Ising network of five spins with a uniform cavity mode

With Pauli matrices X, Y, Z, and no cut-off on the quanta, whose energy is the unit,
H = h + a†a + gV(a + a†), g = 0.4,
h = 0.5(X₁ + X₂ + X₃ + X₄ + X₅) + Z₁Z₂ + Z₂Z₃ + Z₂Z₄ + Z₂Z₅ + Z₄Z₅,
V = Z₁ + Z₂ + Z₃ + Z₄ + Z₅.
Enclose the lowest energy E.

Bounds are rounded outwards (lower ones down, upper ones up). Gaps come from the printed numbers.

h has the lowest level −4.120. With |A|² = A†A, dropping |a + gV|² leaves h − 0.16V² ≥ −5.019, where
V² = 5 + 2(Z₁Z₂ + Z₁Z₃ + Z₁Z₄ + Z₁Z₅ + Z₂Z₃ + Z₂Z₄ + Z₂Z₅ + Z₃Z₄ + Z₃Z₅ + Z₄Z₅).
The bound ignores the commutators
C = [h, V] = −i(Y₁ + Y₂ + Y₃ + Y₄ + Y₅),
D = [V, C] = −2(X₁ + X₂ + X₃ + X₄ + X₅),
C†C = 5 + 2(Y₁Y₂ + Y₁Y₃ + Y₁Y₄ + Y₁Y₅ + Y₂Y₃ + Y₂Y₄ + Y₂Y₅ + Y₃Y₄ + Y₃Y₅ + Y₄Y₅).

Eigenstates have ⟨[H, Va]⟩ = ⟨(C − V)a − gV²⟩ = 0. Adding cg times this and its adjoint turns the square into |a + g(1 − c)V − gcC|², and leaves h − g²[(1 + c²)V² − c(1 − c)D + c²C†C]. Its lowest level, a lower bound on E for any c, is at least −4.989 at c = 0.05, −4.974 at 0.1, −4.973 at 0.15, −4.987 at 0.2 and −5.015 at 0.25 (near the best of eleven values tried, 10 ms in all). For c = 0.15 the operator is
h − 0.1636V² + 0.0204D − 0.0036C†C = −0.836 + 0.4592(X₁ + X₂ + X₃ + X₄ + X₅) − 0.0072(Y₁Y₂ + Y₁Y₃ + Y₁Y₄ + Y₁Y₅ + Y₂Y₃ + Y₂Y₄ + Y₂Y₅ + Y₃Y₄ + Y₃Y₅ + Y₄Y₅) + 0.6728(Z₁Z₂ + Z₂Z₃ + Z₂Z₄ + Z₂Z₅ + Z₄Z₅) − 0.3272(Z₁Z₃ + Z₁Z₄ + Z₁Z₅ + Z₃Z₄ + Z₃Z₅).

The adiabatic bound works with the coordinate q = (a + a†)/2 instead. The zero-point energy of an oscillator of frequency κ gives a†a ≥ (1 − κ²)q² − (1 − κ)/2, and what is left can be minimized at each q. The lowest level of h + 0.8qV is concave in q, so it lies above its chords, and its slope is at most 4 in size. At q = 0, ±0.4, …, ±2.4 it is at least −4.121, −4.679, −5.444, −6.293, −7.186, −8.104, −9.037. With κ = 0.2 the worst piece is −3.746 − 2.1225q + 0.96q² − 0.4, at q ≈ 1.105, so E ≥ −5.320. A finer and wider grid gives −5.315 at κ = 0.2, and a coherent state at q = 1.1 gives E ≤ −4.865.

Ritz gives −4.529 with 1 quantum, −4.739 with 2, −4.883 with 4 and −4.905311 with 8. From below, E ≥ x if every 32×32 pivot Fₙ = h + n − x − (n + 1)g²VFₙ₊₁⁻¹V is positive, where a completed square shows Fₙ ≥ n/2 for large n. With that and Ritz at 27 quanta, E is in [−4.9053609, −4.9053608] (50 ms). Relative to the shift from h's level (≈ 0.785) the gaps are 14% (square), 8.6% (commutator) and 52% (adiabatic).

uncertified means | h | V² | D | C†C
lowest level at c = 0 | −3.89 | 7.04 | 4.62 | 5.27
at c = 0.15 | −3.84 | 7.31 | 4.21 | 5.23
Ritz state, with ⟨a†a⟩ ≈ 1.1 | −3.76 | 7.52 | 3.70 | 5.50

As g varies, with the lower bounds on the left:
g | square | commutator (c) | adiabatic (κ) | E | coherent state
0.1 | −4.162 | −4.157 (0.2) | −4.250 (0.82) | [−4.150, −4.149] | −4.120
0.2 | −4.298 | −4.278 (0.15) | −4.480 (0.6) | [−4.253, −4.252] | −4.189
0.3 | −4.565 | −4.527 (0.15) | −4.811 (0.35) | [−4.476, −4.475] | −4.414
0.4 | −5.019 | −4.973 (0.15) | −5.315 (0.2) | [−4.906, −4.905] | −4.865
0.6 | −6.639 | −6.590 (0.1) | −6.987 (0.1) | [−6.523, −6.522] | −6.504
0.8 | −11.251 | −11.232 (0.03) | −11.656 (0) | [−11.165, −11.164] | −11.153